Raising a 2-RDM bound without knowing the answer: 6 electrons in 6 orbitals of the molecule B1C=N1 with its B–C bond stretched to 2.10 Å

The molecule CH₂BN (SMILES B1C=N1), with its B–C bond stretched from 1.46 to 2.10 Å. Bond lengths in Å: B–N 1.26; B–H4 1.14. We keep 6 electrons in 6 delocalized RHF/def2-SVP orbitals, named by their main parts, and freeze the other 14. Filled in the mean field: 1 = σ(B–H4), 2 = sp(N) − p(C), 3 = sp(N) + p(C). Empty: 4 = p(B), 5 = π*(B–N), 6 = σ*(B–H4).

H = Σ h_pq E_pq + ½ Σ (pq|rs)(E_pq E_rs − δ_qr E_ps), where E_pq = a_p†a_q + b_p†b_q, and a and b annihilate up and down electrons. Our bounds are for this finite model, defined by these rounded integrals, with h_pq = h_qp, (pq|rs) = (qp|rs) = (rs|pq) and all others zero. Repulsion integrals under 10 were replaced by their mean field. All energies are in millihartree.
h11 = −2222, h22 = −2310, h33 = −1772, h44 = −1813, h55 = −1843, h66 = −1314, h12 = 26, h13 = 12, h14 = −15, h16 = −83, h23 = −96, h24 = −11, h25 = −18, h26 = −22, h34 = −40, h35 = 10, h46 = −1, h56 = −5
(11|11) = 633, (11|22) = 255, (11|33) = 202, (11|44) = 410, (11|55) = 398, (11|66) = 612, (22|22) = 547, (22|33) = 402, (22|44) = 350, (22|55) = 373, (22|66) = 263, (33|33) = 447, (33|44) = 289, (33|55) = 279, (33|66) = 204, (44|44) = 461, (44|55) = 411, (44|66) = 413, (55|55) = 458, (55|66) = 403, (66|66) = 644
(12|12) = 16, (14|14) = 43, (15|15) = 40, (16|16) = 134, (23|23) = 96, (24|24) = 44, (25|25) = 16, (34|34) = 27, (45|45) = 21, (46|46) = 30, (56|56) = 28
(11|12) = 56, (11|16) = −33, (11|23) = 13, (11|24) = −55, (11|34) = 28, (11|46) = 20, (11|56) = 12, (22|12) = −39, (22|13) = −11, (22|16) = 35, (22|23) = 97, (22|24) = 59, (22|25) = 18, (22|26) = 10, (22|34) = 19, (22|46) = −12, (22|56) = −10, (33|12) = −28, (33|16) = 23, (33|23) = −28, (33|24) = 51, (33|34) = −39, (44|14) = 28, (44|16) = 67, (44|23) = 16, (44|24) = −45, (44|26) = 17, (44|34) = 19, (55|14) = 11, (55|16) = 67, (55|23) = 48, (55|24) = −22, (55|26) = 17, (55|34) = 26, (66|12) = 54, (66|14) = −10, (66|16) = −52, (66|23) = 17, (66|24) = −56, (66|34) = 28, (66|46) = 14, (66|56) = 11
(12|16) = −12, (12|23) = −10, (12|24) = −15, (13|23) = −14, (14|16) = 14, (14|46) = 27, (15|56) = 28, (16|24) = −11, (16|26) = 24, (16|46) = −17, (23|24) = 17, (23|25) = 10, (23|34) = 40

We want a good lower bound on the energy E of the lowest singlet, and will compare with a trial state only at the end. The variational 2-RDM (two-electron reduced density matrix) lower bound, or bootstrap, is a semidefinite program. Its unknowns are the one- and two-body moments (expectation values), and it minimizes ⟨H⟩ under conditions that the true state meets. The moments that it finds, the minimizer, need not be those of any state. They can be taken real, and averaged over spin rotations. We start with the sum rules ⟨N⟩ = 6, ⟨E_pq N⟩ = 6⟨E_pq⟩ and ⟨S²⟩ = 0, and with ⟨O†O⟩ ≥ 0 for every O that removes two electrons (the P condition), adds two (Q) or moves one (G). At each step we try further conditions, going on to larger ones, up to a limit, if none gains much. We shortlist them by their results, and from that list keep the cheapest that gains at least three quarters as much as the best.

For orbital 1, say, α1 = a1†a1, β1 = b1†b1, α1′ = 1 − α1, n1 = E11, m1 = 2 − n1, S1 is its spin, and z1, s1 and d1 project on zero, single and double occupation. Numbers are computed in floating point unless they are called proved. Proved bounds are rounded outwards. Unproved energies and gains can be off by 1 in their last digit, as we round them so that they add up. Working uses the printed numbers, an expectation value given without working uses the unrounded moments, and a 0 may be a small number rounded.

Step 1. P, Q and G give −7786.499. We show a few of the moments, rounded, in units of 10⁻⁴.
moment | meaning | minimizer
m1 | holes in σ(B–H4) | 150
n4 | electrons in p(B) | 144
n6 | electrons in σ*(B–H4) | 119
m1n6 | holes in σ(B–H4) times electrons in σ*(B–H4) | 229
m3n4 | holes in orbital 3 times electrons in p(B) | 155
m1n4 | holes in σ(B–H4) times electrons in p(B) | 122
S3·S4 | spin correlation of orbital 3 and p(B) | −17
S3·S6 | spin correlation of orbital 3 and σ*(B–H4) | −9
S3·S5 | spin correlation of orbital 3 and π*(B–N) | −8
E61² | a pair from σ(B–H4) to σ*(B–H4) | −1381
E43² | a pair from orbital 3 to p(B) | −1076
E42² | a pair from orbital 2 to p(B) | −839

Erdahl's T1 condition is ⟨O†O + OO†⟩ ≥ 0 for any sum O of products of three annihilators. The three-body terms cancel. T2 is like T1, but for products of a creator followed by two annihilators. The negative eigenvalues of the whole T1 matrix, over spin orbitals, add up to −325 in those units, with most weight on products of the orbitals 146 (21%), 235 (16%), 335 (5%) and 246 (4%). Those of T2 add up to −1766, led by 4†35 (7%), 2†16 (4%), 4†25 (4%) and 1†25 (3%).

To find the numbered tests, we scan thousands of simple inequalities at the minimizer, and pick a few that it breaks, favouring short ones with a large estimated gain.

(1) An odd number of electrons in σ(B–H4), p(B) and σ*(B–H4) leaves a net spin. With Y = m1 − n4 − n6 + 1 and T = S1 + S4 + S6, Y + 2Tz is odd, so its square is at least 1, and averaging over rotations gives 3Y² + 4T² ≥ 3.
⟨Y²⟩ = ⟨1 + 3 m1 − n4 − n6 + 2 z1 + 2 d4 + 2 d6 − 2 m1n4 − 2 m1n6 + 2 n4n6⟩ = 10000 + 3(150) − 144 − 119 + 2(74) + 2(58) + 2(54) − 2(122) − 2(229) + 2(25) = 9907
⟨T²⟩ = ⟨¾ s1 + ¾ s4 + ¾ s6 + 2 S1·S4 + 2 S1·S6 + 2 S4·S6⟩ = ¾(2) + ¾(28) + ¾(10) + 2(0) + 2(0) + 2(−1) = 28
⟨3Y² + 4T² − 3⟩ = 3(9907) + 4(28) − 30000 = −167, which is impossible.

T2′ extends T2 by letting each of its two squares add its own single annihilators, on any of the same orbitals, to O.
(2) This tests the amplitude for moving two electrons from σ(B–H4) and p(B) to orbital 2 and σ*(B–H4) with the T2′ operators u = a1E16, v = m1a6 and w = E24a1, writing (u,v) for ⟨u†v + vu†⟩.
(u,u) = ⟨m1 − z1 − 2 S1·S6⟩ = 150 − 74 − 2(0) = 76
(v,v) = ⟨m1 + 2 z1⟩ = 150 + 2(74) = 298
(w,w) = ⟨m1 − ½ m1m2 − ½ m1n4 + ½ m2n4 − 2 S2·S4⟩ = 150 − ½(65) − ½(122) + ½(92) − 2(−4) = 110.5
(u,v) = ⟨½ m1 + z1⟩ = ½(150) + 74 = 149
(u,w) = ⟨E61E24⟩ = −48
(v,w) = ⟨½ E61E24⟩ = ½(−48) = −24
For O = 4u − 2v + w, (O,O) = 16(76) + 4(298) + 110.5 − 16(149) + 8(−48) − 4(−24) = −153.5, which is impossible.

Braces limit O to some orbitals. Three sets in braces give the orbitals for each of O's three factors. We can ask that a few orbitals have a positive reduced density matrix, with only the electron numbers and spins that the other orbitals can complete. Its higher moments are new unknowns, shared with any other condition on those orbitals.
A condition's cost is its number of Lagrange multipliers: one for an equation or inequality, and r(r + 1)/2 for each spin block with r rows, which makes 2034 for P, Q and G. Its least eigenvalue is that of its matrix at the current minimizer, in the moments' units, with a row for each distinct product of operators. Its gain is the rise in the bound when we add it and solve again. A density matrix has a row for each allowed state. Higher moments are chosen to make the least eigenvalue as large as possible, even where kept conditions share them.
To search for good orbitals for a type of condition, we estimate the gains of many choices, solve with up to three of the most promising, and list the best. Other candidates may just take the orbitals of a numbered test. In all we solve with 14 conditions, and list 8.
condition | cost | least eigenvalue | gain
(1) alone | 1 | – | 0.070
(2) with any coefficients | 6 | −8.0 | 0.120
T1 on {5}{2,3}{2,3} | 11 | −11 | 0.153
T1 on {2,3,5} | 37 | −12 | 0.155
T2 on {1,2}†{1}{4,6} | 46 | −6.4 | 0.134
density matrix of {1,2,6} | 105 | −1.9 | 0.527
T2′ on {1,2}†{1}{4,6} | 146 | −7.5 | 0.152
density matrices of all pairs | 225 | −0.88 | 0.017
We keep the density matrix of {1,2,6}, and the bound rises to −7785.972.

Step 2. The unit is now 10⁻⁵. From here on we mostly pick moments that have changed a lot, or that a test below depends on.
moment | meaning | last minimizer | minimizer
n5 | electrons in π*(B–N) | 519 | 446
m1m2 | holes in σ(B–H4) times holes in orbital 2 | 648 | 248
m2n5 | holes in orbital 2 times electrons in π*(B–N) | 564 | 208
m3n5 | holes in orbital 3 times electrons in π*(B–N) | 653 | 746
E51² | a pair from σ(B–H4) to π*(B–N) | −7305 | −7610

The negative eigenvalues of T1 add up to −2056, led by 146 (18%), 335 (14%), 235 (12%) and 114 (6%). Those of T2 add up to −14388, led by 4†35 (9%), 1†35 (5%), 6†35 (3%) and 3†16 (3%).

(3) This tests the amplitude for moving a pair from orbital 3 to p(B) with the T2 operators u = b4†a3a5, v = b5†a3a4 and w = b3†a4a5.
(u,u) = ⟨α3β4′α5 + α3′β4α5′⟩ = ⟨½ n5 + ¼ m3n4 − ¼ m3n5 − ¼ n4n5 + ⅓ S3·S4 + ⅓ S3·S5 + ⅓ S4·S5⟩ = 165
(v,v) = ⟨α3α4β5′ + α3′α4′β5⟩ = ⟨½ n4 − ¼ m3n4 + ¼ m3n5 − ¼ n4n5 + ⅓ S3·S4 + ⅓ S3·S5 + ⅓ S4·S5⟩ = 213
(w,w) = ⟨β3′α4α5 + β3α4′α5′⟩ = ⟨1 − ½ m3 − ½ n4 − ½ n5 + ¼ m3n4 + ¼ m3n5 + ¼ n4n5 + ⅓ S3·S4 + ⅓ S3·S5 + ⅓ S4·S5⟩ = 99279
(u,v) = ⟨−a5†b5†b4a4⟩ = ⟨−½ E54²⟩ = −100
(u,w) = ⟨−a4†b4†b3a3⟩ = ⟨−½ E43²⟩ = 5385
(v,w) = ⟨a5†b5†b3a3⟩ = ⟨½ E53²⟩ = 1060
For O = 18u + 7v − w, (O,O) = 324(165) + 49(213) + 99279 + 252(−100) − 36(5385) − 14(1060) = −70724, which is impossible.

(4) An odd number of electrons in orbitals 2, 3 and 5 leaves a net spin. With Y = m2 + m3 − n5 − 1 and T = S2 − S3 − S5, Y + 2Tz is odd, so 3Y² + 4T² ≥ 3.
⟨Y²⟩ = ⟨1 − m2 − m3 + 3 n5 + 2 z2 + 2 z3 + 2 d5 + 2 m2m3 − 2 m2n5 − 2 m3n5⟩ = 100000 − 435 − 1003 + 3(446) + 2(166) + 2(308) + 2(205) + 2(32) − 2(208) − 2(746) = 99414
⟨T²⟩ = ⟨¾ s2 + ¾ s3 + ¾ s5 − 2 S2·S3 − 2 S2·S5 + 2 S3·S5⟩ = ¾(104) + ¾(387) + ¾(35) − 2(−6) − 2(14) + 2(−39) = 300.5
⟨3Y² + 4T² − 3⟩ = 3(99414) + 4(300.5) − 300000 = −556, which is impossible.

We solve with 19 conditions, and list 10.
condition | cost | least eigenvalue | gain
(4) alone | 1 | – | 0.019
(3) alone | 1 | – | 0.219
T1 on {5}{2,3,4}{2,3,4} | 51 | −196 | 0.187
T2 on {3,4}†{5}{2,3,4} | 99 | −152 | 0.146
density matrix of {3,4,5} | 105 | −22 | 0.261
T1 on {1,4,5,6} | 220 | −86 | 0.233
density matrices of {2,3,5}, {3,4,5} and {3,5,6} | 315 | −22 | 0.272
density matrices of {1,3,5}, {2,3,5}, {3,4,5} and {3,5,6} | 420 | −22 | 0.328
T2 on {3,4,5}†{3,5}{2,3,4} | 681 | −210 | 0.279
T1 on {1,2,3,4,5} | 875 | −200 | 0.256
We keep the density matrix of {3,4,5}, and the bound rises to −7785.711.

Step 3.
moment | meaning | last minimizer | minimizer
m1 | holes in σ(B–H4) | 1535 | 1485
m3n5 | holes in orbital 3 times electrons in π*(B–N) | 746 | 259
n4n5 | electrons in p(B) times electrons in π*(B–N) | 772 | 315
S3·S4 | spin correlation of orbital 3 and p(B) | −199 | −221
E42² | a pair from orbital 2 to p(B) | −7405 | −7561

The negative eigenvalues of T1 add up to −1069, led by 146 (11%), 116 (9%), 136 (7%) and 166 (7%). Those of T2 add up to −8669, led by 1†16 (4%), 1†14 (3%), 4†14 (3%) and 1†34 (3%).

(5) This tests the amplitude for moving two electrons from σ(B–H4) and p(B) to orbital 2 and σ*(B–H4) with the T2 operators u = b1†a1a2, v = b4†a3a4, w = b3†a1a2 and x = b6†a1a4.
(u,u) = ⟨α1β1′α2 + α1′β1α2′⟩ = ⟨½ m1 − z1 + ⅔ S1·S2⟩ = 5
(v,v) = ⟨α3α4β4′ + α3′α4′β4⟩ = ⟨½ n4 − d4 + ⅔ S3·S4⟩ = 29
(w,w) = ⟨α1α2β3′ + α1′α2′β3⟩ = ⟨½ m3 + ¼ m1m2 − ¼ m1m3 − ¼ m2m3 + ⅓ S1·S2 + ⅓ S1·S3 + ⅓ S2·S3⟩ = 402
(x,x) = ⟨α1α4β6′ + α1′α4′β6⟩ = ⟨½ n4 − ¼ m1n4 + ¼ m1n6 − ¼ n4n6 + ⅓ S1·S4 + ⅓ S1·S6 + ⅓ S4·S6⟩ = 947
(u,v) = 0
(u,w) = ⟨−b3†b1 + b3†b1α1′ + b3†b1α2′⟩ = ⟨−½ E31 + ½ E31m1 + ⅓ E31m2 − ⅙ E32E21⟩ = 52
(u,x) = ⟨−a2†b6†b1a4⟩ = ⟨−⅙ E21E64 − ⅓ E61E24⟩ = 79
(v,w) = 0
(v,x) = ⟨−a3†b6†b4a1⟩ = ⟨−⅓ E31E64 − ⅙ E61E34⟩ = 116
(w,x) = ⟨−a2†b6†b3a4⟩ = ⟨−⅙ E23E64 − ⅓ E63E24⟩ = 7
For O = 10u + 4v − w − x, (O,O) = 100(5) + 16(29) + 402 + 947 + 80(0) − 20(52) − 20(79) − 8(0) − 8(116) + 2(7) = −1221, which is impossible.

We solve with 13 conditions, and list 8.
condition | cost | least eigenvalue | gain
(5) with any coefficients | 10 | −11 | 0.022
density matrix of {1,4,6} | 105 | −5.7 | 0.099
density matrices of all pairs | 225 | −1.2 | 0.000
density matrices of {1,2,3}, {1,2,4}, {1,3,6} and {1,4,6} | 420 | −5.7 | 0.202
T2 on {1,3,4,6}†{1,3}{2,4} | 664 | −25 | 0.040
T1 on {1,2,4,5,6} | 875 | −68 | 0.213
T2 on {1,2,3,4}†{4,6}{1,2,4} | 1200 | −86 | 0.187
T1 on {1,6}{1,2,3,4,5}{2,3,4,5,6} | 1411 | −79 | 0.236
We keep the density matrices of {1,2,3}, {1,2,4}, {1,3,6} and {1,4,6}, and the bound rises to −7785.509.

Step 4. The unit is now 10⁻⁴.
moment | meaning | last minimizer | minimizer
m3 | holes in orbital 3 | 95 | 80
n5 | electrons in π*(B–N) | 34 | 31
m3n6 | holes in orbital 3 times electrons in σ*(B–H4) | 22 | 9
S3·S4 | spin correlation of orbital 3 and p(B) | −22 | −15
E52² | a pair from orbital 2 to π*(B–N) | −172 | −227

The negative eigenvalues of T1 add up to −55, led by 116 (12%), 126 (10%), 115 (9%) and 346 (8%). Those of T2 add up to −435, led by 1†16 (4%), 6†25 (3%), 1†34 (3%) and 6†35 (3%).

(6) This tests the amplitude for moving a pair from π*(B–N) to σ*(B–H4) with the T2 operators u = b6†a3a5, v = b6†a2a5, w = b5†a3a6 and x = b5†a2a6.
(u,u) = ⟨α3α5β6′ + α3′α5′β6⟩ = ⟨½ n5 − ¼ m3n5 + ¼ m3n6 − ¼ n5n6 + ⅓ S3·S5 + ⅓ S3·S6 + ⅓ S5·S6⟩ = 8
(v,v) = ⟨α2α5β6′ + α2′α5′β6⟩ = ⟨½ n5 − ¼ m2n5 + ¼ m2n6 − ¼ n5n6 + ⅓ S2·S5 + ⅓ S2·S6 + ⅓ S5·S6⟩ = 12
(w,w) = ⟨α3β5′α6 + α3′β5α6′⟩ = ⟨½ n6 + ¼ m3n5 − ¼ m3n6 − ¼ n5n6 + ⅓ S3·S5 + ⅓ S3·S6 + ⅓ S5·S6⟩ = 54
(x,x) = ⟨α2β5′α6 + α2′β5α6′⟩ = ⟨½ n6 + ¼ m2n5 − ¼ m2n6 − ¼ n5n6 + ⅓ S2·S5 + ⅓ S2·S6 + ⅓ S5·S6⟩ = 54
(u,v) = ⟨a3†a2α5 − a3†a2β6⟩ = ⟨⅙ E32n5 − ⅓ E32n6 − ⅙ E52E35 − ⅙ E62E36⟩ = −4
(u,w) = ⟨−a6†b6†b5a5⟩ = ⟨−½ E65²⟩ = −23
(u,x) = 0
(v,w) = 0
(v,x) = ⟨−a6†b6†b5a5⟩ = ⟨−½ E65²⟩ = −23
(w,x) = ⟨−a3†a2β5 + a3†a2α6⟩ = ⟨−⅓ E32n5 + ⅙ E32n6 − ⅙ E52E35 − ⅙ E62E36⟩ = 3
For O = 5u + 3v + 2w + x, (O,O) = 25(8) + 9(12) + 4(54) + 54 + 30(−4) + 20(−23) + 10(0) + 12(0) + 6(−23) + 4(3) = −128, which is impossible.

We solve with 14 conditions, and list 8.
condition | cost | least eigenvalue | gain
(6) with any coefficients | 10 | −3.4 | 0.010
T2 on {5,6}†{2,3}{5,6} | 172 | −3.6 | 0.014
T1 on {1,4,5,6} | 220 | −4.1 | 0.133
density matrices of {1,5,6}, {2,3,5} and {3,5,6} | 315 | −0.12 | 0.022
T2 on {1,2,4}†{1,2}{4,6} | 378 | −3.5 | 0.053
density matrix of {1,4,5,6} | 860 | −0.29 | 0.229
T1 on {1,6}{1,2,3,4,5}{2,3,4,5,6} | 1411 | −4.4 | 0.152
T1 on {1,2,6}{4,5,6}{1,2,3,4,5} | 1602 | −4.5 | 0.158
We keep the density matrix of {1,4,5,6}, and the bound rises to −7785.280.

Step 5.
moment | meaning | last minimizer | minimizer
m1m3 | holes in σ(B–H4) times holes in orbital 3 | 27 | 2
m1n5 | holes in σ(B–H4) times electrons in π*(B–N) | 54 | 35
n4n5 | electrons in p(B) times electrons in π*(B–N) | 22 | 5
E41² | a pair from σ(B–H4) to p(B) | −603 | −620
E52² | a pair from orbital 2 to π*(B–N) | −227 | −297

The negative eigenvalues of T1 add up to −19, led by 245 (18%), 136 (14%), 244 (14%) and 126 (12%). Those of T2 add up to −128, led by 4†16 (5%), 2†24 (4%), 2†34 (4%) and 1†26 (4%).

Doublet or quartet limits O to that spin.
We solve with 11 conditions, and list 7.
condition | cost | least eigenvalue | gain
T1 on {1,2,3,6} | 220 | −0.58 | 0.005
density matrix of {1,2,4,6} | 860 | −0.08 | 0.073
T1 on {1,2,6}{4,5,6}{1,2,3,4,5} | 1602 | −1.6 | 0.023
density matrices of {1,2,3,4} and {1,2,4,6} | 1720 | −0.08 | 0.095
quartet T2 on {1,2,4,6}†{1,3,4,5,6}{2,3,4,5,6} | 1830 | −2.0 | 0.061
all of T1 | 2695 | −2.2 | 0.046
T2′ on {1,2,3,4,6}†{1,2,4,6}{1,2,4,6} | 4560 | −3.4 | 0.056
We keep the density matrix of {1,2,4,6}, and the bound rises to −7785.207.

We stop here, as the conditions' gains have become small next to their total so far.

How much is still missing? The bound has risen by 1.292, while the sum of T2's negative eigenvalues, in units of 10⁻⁴, has gone from −1766 to −42. But that sum can't see what T2 itself misses, so a small one doesn't mean a small gap. To know, we need an upper bound.
A configuration lists the number of electrons in each orbital. The upper bound comes from a trial state, here the lowest singlet eigenvector, at −7785.164. Its main configurations, with their weights rounded down, are 222000 98.6%, 022002 0.47%, 220200 0.22%, 221100 0.17%, 202200 0.11%, 022200 0.09%. So the gap was 1.335 and is now 0.043, with 97% of it closed.

These five additions cost 2350. Leaving out each addition in turn would lose 0.000, 0.001, 0.000, 0.088 and 0.073. So the density matrices of {1,2,3}, {1,2,4}, {1,3,6} and {1,4,6}, for one, could now be dropped. For comparison, P, Q and G would leave 0.417 with all of T1 at a cost of 2695, or 0.015 with all of T2′ at a cost of 30201.

For the conditions that we kept, the Lagrange multipliers write H as a constant plus terms with nonnegative expectation values (a sum-of-squares certificate, too long to print). Rounding them and the trial state, checking in exact arithmetic and rounding the result outwards proves −7785.208 ≤ E ≤ −7785.164.
Evaluating the certificate in the trial state shows where the remaining gap is, rounded so as to add up: 0.003 in P, 0.009 in Q, 0.022 in G, 0.001 in the density matrix of {3,4,5}, 0.004 in the density matrix of {1,4,5,6} and 0.004 in the density matrix of {1,2,4,6}. The other conditions have under 0.001 each.